³¹P in the d5/2–s1/2–d3/2 shell model with pairing and quadrupole forces, spin 5/2

³¹P is modelled as seven protons and eight neutrons outside an inert ¹⁶O core, in the finite basis of the orbits 0d5/2, 1s1/2 and 0d3/2 at ε = 0, 0.9 and 5.1 MeV. They interact only through isovector pairing of time-reversed states, with G = 0.5 MeV (so that a J = 0 pair in one orbit gains (j + ½)G), and the force −0.4 MeV·(r₁r₂/b²)² P₂(cos θ₁₂) between distinct nucleons, for oscillator orbitals of length b. Bound E, the lowest of the 7,374 levels with spin I = 5/2.

Bounds are rounded outwards (lower ones down, upper ones up). Gaps come from the printed numbers, and each set of other percentages is rounded to sum to 100%, counting any unlisted rest.

Diagonal elements of the interaction V, in MeV:
d5/2–d5/2, J = 0…5: −2.62, −0.74, −0.11, 0.46, 0.56, −0.40
d5/2–s1/2, J = 2, 3: 0.16, −0.80 (T = 0) and −0.16, 0.80 (T = 1)
d5/2–d3/2, J = 1…4: −0.87, 0.30, 0.43, −0.40 (T = 0) and −0.70, −0.08, 0.80, −0.16 (T = 1)
s1/2–s1/2, J = 0, 1: −0.50, 0
s1/2–d3/2, J = 1, 2: −0.80, −0.16 (T = 0) and 0.80, 0.16 (T = 1)
d3/2–d3/2, J = 0…3: −1.98, −0.20, 0.59, −0.20
Between J = 0 pairs in d5/2, s1/2, d3/2, V ≈ [−2.62, −2.25, −1.57; −2.25, −0.50, −1.84; −1.57, −1.84, −1.98].

Average over all determinants of protons (d5/2)⁶ (s1/2)¹, neutrons (d5/2)⁶ (s1/2)². Pair counts times means of the unrounded V, isospin 0 then 1, are 21·(−0.160) + 45·0.124 for d5/2–d5/2, 9·(−0.400) + 27·0.400 for d5/2–s1/2 and 1.5·0 + 1.5·(−0.500) for s1/2–s1/2. With Σε = 2.7, this centroid, taken without regard to spin, is 11.37.

H is the sum over 105 pairs of V + (ε₁ + ε₂)/14, whose lowest eigenvalues, with their (J, T), are at least −5.336 (0, 1), −2.398 (1, 0), −1.759 (3, 0) and −1.635 (2, 1). So E ≥ 105·(−5.336) ≥ −560.28. By Sasaki's bound one pair state holds at most (15 − 1)/2 = 7 pairs, so filling the multiplets gives E ≥ 21·(−5.336) + 21·(−2.398) + 49·(−1.759) + 14·(−1.635) ≥ −271.50.

Minimizing ⟨H⟩ over two-body density matrices that obey necessary conditions gives a lower bound. Coupled to good angular momentum, the matrix has 63 entries, with ⟨I²⟩ = 35/4 (which fixes the spin only on average) and ⟨T²⟩ ≥ 3/4. D, Q and G require ⟨O†O⟩ ≥ 0 for O = aa, a†a† and a†a, and T1 and T2 require ⟨O†O + OO†⟩ ≥ 0 for a†a†a† and a†a†a, in blocks labelled by the rank and isospin of O. Where a row's optimum clearly violates a block not yet imposed, one is named.
conditions | blocks, largest size | E ≥ | gap | violated eigenvalue | time
D | 10, 5 | −351.83 | 5249% | G(1, 0): −17 | 40 ms
DQ | 20, 5 | −99.13 | 1527% | G(1, 0): −3.5 | 50 ms
DG | 22, 8 | −19.54 | 355% | Q(1, 0): −0.23 | 70 ms
DQG | 32, 8 | −8.60 | 194% | T2(1/2, 1/2): −0.20 | 70 ms
+T1 | 45, 22 | −5.60 | 150% | T2(1/2, 1/2): −0.12 | 0.2 s
+T2 | 60, 66 | −0.84 | 80% | – | 0.9 s
From above, diagonalization (34,971 states, 7 s) gives 4.58. So −0.84 ≤ E ≤ 4.58 MeV, with the lower bound from the +T2 row, whose own certificate isn't printed. Gaps to that upper bound are shares of 6.79 MeV, the trial state's gain below the centroid.

In the trial state, the DQG certificate's squares make up its gap of 13.18 MeV (Q 52%, G 48%). Of its 12 G blocks, these matter most. Listed, from unrounded values, are the lowest eigenvalue at the DQ optimum, the MeV lost if the block is dropped, its squares' value in the trial state, and the main transitions in its leading square (where that is well determined).
block | eigenvalue | loss | value | transitions
(1, 0) | −3.50 | 8.1 | 1.16 | 52% d3/2→d5/2, 17% s1/2→s1/2, 16% d3/2→d3/2
(1, 1) | −1.30 | 4.0 | 2.16 | 49% d3/2→d5/2, 22% d5/2→d5/2, 18% s1/2→s1/2
(2, 0) | −2.99 | 1.5 | 1.16 | 49% d3/2→d5/2, 14% d5/2→d3/2, 10% s1/2→d3/2
(3, 0) | −2.56 | 0.84 | 0.59 | 94% d3/2→d3/2
(5, 0) | −0.45 | 0.17 | 0.52 | 100% d5/2→d5/2
(4, 0) | −1.17 | 0.12 | 0.30 | 81% d3/2→d5/2, 18% d5/2→d3/2
(2, 1) | −0.71 | 0.070 | 0.24 | 34% s1/2→d5/2, 30% d3/2→s1/2, 27% d3/2→d5/2
(0, 0) | 3.19 | 0.0097 | 0.13 | –

The orbits' occupations (uncertified), and the number of pairs in the fullest J = 0 isotriplet:
optimum | d5/2 | s1/2 | d3/2 | pairs
DQ | 7.93 | 2.00 | 5.07 | 25.06
DQG | 8.65 | 2.30 | 4.05 | 4.35
+T1 | 8.83 | 2.72 | 3.45 | 4.40
+T2 | 9.34 | 2.80 | 2.86 | 3.54
diagonalization | 9.71 | 2.53 | 2.76 | 2.88

With ⟨H⟩ ≤ 4.58 added, the last rung proves that the lowest state has, on average, 7.06 to 11.47 nucleons in d5/2, 0.48 to 3.94 in s1/2 and 0.66 to 5.36 in d3/2. So d5/2 holds at least 0.53 fewer than the 12 of simple filling.